Seven quantum particles joined as a network of 11 bonds: bounds from springs

Seven distinguishable particles of mass 1 move in the three-dimensional continuum at zero total momentum. They are bonded along 12, 13, 15, 16, 23, 25, 26, 34, 36, 45, 57, and H = Σpᵢ²/2mᵢ + Σ_bonds v(r), with ħ = 1. Bound the ground-state energy E for v = ln r and v = r.

Bounds are rounded outwards (lower ones down, upper ones up), and the constants in their formulas in the safe direction. Percentages come from the printed numbers.

If the kinetic energy is at least Σap², with each p conjugate to its bond, then E is at least the sum of the lowest levels e(a) of ap² + v. The naive split divides each particle's 1/2m equally among its bonds. Any springs kr²/2 on the bonds give a split that wastes nothing: if their ground state has ⟨r²⟩ = (3/2)D on a bond, then a = kD²/2 and p = Σₗ⟨rₗ·r⟩pₗ/⟨r²⟩ (optimized Hall–Post). In the tables D, a and e are rounded down in turn, and sums count each bond of a row. For k = 1 the normal modes' z = ω² solve (z − 5)(z⁵ − 17z⁴ + 107z³ − 305z² + 381z − 161) = 0, and are 0.854, 1.85, 3.66, 4.65, 5, 5.99, so Σω = ΣD ≈ 11.04.
bonds | naive a | D | a
12 | 1/8 + 1/8 = 1/4 | 0.894427 | 0.399999
13, 23 | 1/8 + 1/8 = 1/4 | 0.913687 | 0.417411
15, 25 | 1/8 + 1/8 = 1/4 | 0.963165 | 0.463843
16, 26 | 1/8 + 1/6 = 7/24 | 0.960256 | 0.461045
34 | 1/8 + 1/4 = 3/8 | 1.100658 | 0.605724
36 | 1/8 + 1/6 = 7/24 | 0.965718 | 0.466305
45 | 1/4 + 1/8 = 3/8 | 1.098868 | 0.603755
57 | 1/8 + 1/2 = 5/8 | 1.302666 | 0.848469

For v = ln r, scaling gives e(a) ≥ 1.04433 + (ln a)/2. The best springs obey k ∝ 1/D, solved by iteration (0.06 s) and rounded.
bond | naive e | e at k = 1 | tuned k | D | a | e
12 | 0.3511 | 0.5861 | 1 | 0.91477 | 0.41840 | 0.6086
13 (×2) | 0.3511 | 0.6074 | 0.97 | 0.94498 | 0.43309 | 0.6259
15 (×2) | 0.3511 | 0.6602 | 0.89 | 1.03053 | 0.47258 | 0.6695
16 (×2) | 0.4282 | 0.6572 | 0.92 | 0.99694 | 0.45718 | 0.6529
34 | 0.5539 | 0.7936 | 0.73 | 1.25916 | 0.57870 | 0.7708
36 | 0.4282 | 0.6628 | 0.91 | 1.00948 | 0.46366 | 0.6600
45 | 0.5539 | 0.7920 | 0.72 | 1.27310 | 0.58348 | 0.7749
57 | 0.8093 | 0.9621 | 0.51 | 1.78933 | 0.81643 | 0.9429
Summing over bonds gives E ≥ 4.9572 (naive), 7.6462 (k = 1) and 7.6538 (tuned k). Parabolas α + 0.529 kr²/2 that touch v lie above it, so envelope theory gives Σα + (3/2)Σω ≤ −1.0619 + 15.1257 × √0.529, and E ≤ 9.9394. A Gaussian with variances sD has ⟨H⟩ ≤ 3.7815/s + 5.5 ln s + 4.4705, so E ≤ 7.9101 at s = 0.688. Write it as exp(−ρ²/4s). Any function of this hyperradius ρ sees at most −0.84034∇² + 11 ln ρ − 11.115 in 18 dimensions, the operator that reproduces those terms, so E ≤ 7.8598.
Thus 7.6538 ≤ E ≤ 7.8598. Relative to ⟨T⟩ = 5.5, the three splits fall short by 53%, 3.9% and 3.7%, and the envelope misses by 38%. Tuning the springs closes 4% of the gap left at k = 1.

For v = r, scaling gives e(a) ≥ 2.3381 a^(1/3). The best springs obey k ∝ 1/√D, solved by iteration (0.06 s) and rounded.
bond | naive e | e at k = 1 | tuned k | D | a | e
12 | 1.472 | 1.72272 | 1 | 0.902587 | 0.407331 | 1.73318
13 (×2) | 1.472 | 1.74736 | 0.99 | 0.926136 | 0.424575 | 1.75730
15 (×2) | 1.472 | 1.80989 | 0.96 | 0.987509 | 0.468083 | 1.81539
16 (×2) | 1.550 | 1.80624 | 0.96 | 0.976937 | 0.458114 | 1.80241
34 | 1.686 | 1.97828 | 0.88 | 1.161597 | 0.593695 | 1.96509
36 | 1.550 | 1.81309 | 0.96 | 0.984656 | 0.465382 | 1.81189
45 | 1.686 | 1.97613 | 0.88 | 1.163742 | 0.595889 | 1.96751
57 | 1.999 | 2.21347 | 0.79 | 1.456265 | 0.837679 | 2.20405
Summing over bonds gives E ≥ 17.381 (naive), 20.43067 (k = 1) and 20.43192 (tuned k). Parabolas α + 0.816 kr²/2 that touch v lie above it, so envelope theory gives Σα + (3/2)Σω ≤ 7.211 + 15.976 × √0.816, and E ≤ 21.643. A Gaussian with variances sD has ⟨H⟩ ≤ 3.9938/s + 17.865 √s, so E ≤ 20.492 at s = 0.585. Functions of its hyperradius see at most −0.88752∇² + 4.2697 ρ in 18 dimensions, so E ≤ 20.479.
Thus 20.43192 ≤ E ≤ 20.479. Relative to the best upper bound, the three splits fall short by 15%, 0.24% and 0.23%, and the envelope misses by 5.7%. Tuning the springs closes 3% of the gap left at k = 1.